The one-dimensional exponential model of [Li–H–He]²⁺

Four electrons on a continuous line repel by w(r) = exp(−r/3), in atomic units. Fixed nuclei of charges 3, 1 and 2 at x = −2.75, −1.25 and 2.75 attract each with v(x) = −3 exp(−|x + 2.75|/3) − exp(−|x + 1.25|/3) − 2 exp(−|x − 2.75|/3). E is the lowest singlet. Nuclear repulsion is not included.

Bounds, including those on v and orbital energies, are rounded outwards (lower ones down, upper ones up). Gaps come from the printed numbers.

Cutting the line at ±11 with Neumann conditions can only lower E, and v ≥ −0.251 outside. With one, two, three or four electrons out there, their repulsion dropped and the rest bounded as below, the energy is at least −7.687 − 0.251 = −7.938, −5.839 − 2 × 0.251 = −6.341, −3.287 − 3 × 0.251 = −4.040 or −4 × 0.251 = −1.004. So a lower bound for |x| < 11 holds on the whole line, up to −7.938.

At the nuclei, v(−2.75) = −3 − exp(−0.5) − 2 exp(−11/6) = −3.926, v(−1.25) = −3 exp(−0.5) − 1 − 2 exp(−4/3) = −3.347 and v(2.75) = −3 exp(−11/6) − exp(−4/3) − 2 = −2.743. Inside the cuts, orbitals 1 to 4 have energies of at least −3.287, −2.592, −2.294, −1.942. Dropping w gives E ≥ −2 × 3.287 − 2 × 2.592 = −11.758.

A preliminary trial state gives E ≤ −8.94. Bazley's inequality w ≥ P[P(w + c)⁻¹P]⁻¹P − c holds for any projection P and shift c > 0. If P keeps the orbital products with energy under the cutoff −8.94 + 6c, all others stay at or above −8.94, and a finite matrix gives the bound. Projected singly, the pairs in the orbitals (1,1,2,2), even or odd under exchange, would trade means for harmonic means:
pair | number | ⟨w⟩ | 1/⟨1/(w + 0.1)⟩ − 0.1
(1,1) even | 1 | 0.755 | 0.720
(1,2) odd | 3 | 0.583 − 0.077 ≈ 0.506 | 0.459
(1,2) even | 1 | 0.583 + 0.077 ≈ 0.660 | 0.581
(2,2) even | 1 | 0.582 | 0.485
First order is about −11.758 + 0.755 + 3 × 0.506 + 0.660 + 0.582 ≈ −8.243. The cutoff −8.34 keeps 123 singlets and gives −8.949. The best trial state's main configurations in the first eight orbitals have these uncertified weights.
orbitals | energy | in that matrix's lowest state | in the best trial state
(1,1,2,3) | −2 × 3.287 − 2.592 − 2.294 = −11.460 | 0.5594 | 0.5591
(1,1,2,2) | −2 × 3.287 − 2 × 2.592 = −11.758 | 0.1547 | 0.1547
(1,1,2,4) | −2 × 3.287 − 2.592 − 1.942 = −11.108 | 0.1110 | 0.1106
(1,1,3,3) | −2 × 3.287 − 2 × 2.294 = −11.162 | 0.0744 | 0.0741
(1,1,3,4) | −2 × 3.287 − 2.294 − 1.942 = −10.810 | 0.0194 | 0.0190
(1,2,2,3) | −3.287 − 2 × 2.592 − 2.294 = −10.765 | 0.0176 | 0.0173
(1,2,3,3) | −3.287 − 2.592 − 2 × 2.294 = −10.467 | 0.0163 | 0.0162
all others | – | 0.0472 | 0.0490

Rayleigh–Ritz with walls at ±11 gives upper bounds, and gaps are relative to w's effect, 2.82.
c | cutoff | Neumann states | lower | upper | gap | time
0.1 | −8.34 | 123 | −8.9482 | −8.9418 | 0.23% | 70 ms
0.3 | −7.14 | 354 | −8.9452 | −8.9424 | 0.099% | 0.14 s
0.5 | −5.94 | 871 | −8.9441 | −8.9426 | 0.053% | 0.47 s
So −8.9441 ≤ E ≤ −8.9426. Removing electrons in turn (the least spin is lowest, by Lieb–Mattis) leaves [Li–H–He]³⁺ in [−7.68663, −7.68616], costing 1.25597 to 1.25794, then [Li–H–He]⁴⁺ in [−5.83800, −5.83797], costing 1.84816 to 1.84866, then [Li–H–He]⁵⁺ in [−3.28658, −3.28657], costing 2.55139 to 2.55143.

Moving the three nuclei gives:
spacings | nuclear repulsion | that plus E
0.5, 3 | 3w(0.5) + 2w(3) + 6w(3.5) = 5.1436 | [−5.1823, −5.1804]
1, 3.5 | 3w(1) + 2w(3.5) + 6w(4.5) = 4.1112 | [−5.4794, −5.4777]
1.5, 4 | 3w(1.5) + 2w(4) + 6w(5.5) = 3.30606 | [−5.6381, −5.6365]
2, 4.5 | 3w(2) + 2w(4.5) + 6w(6.5) = 2.6739 | [−5.7340, −5.7312]
3, 5.5 | 3w(3) + 2w(5.5) + 6w(8.5) = 1.7763 | [−5.8459, −5.8431]
The total falls at each step outwards.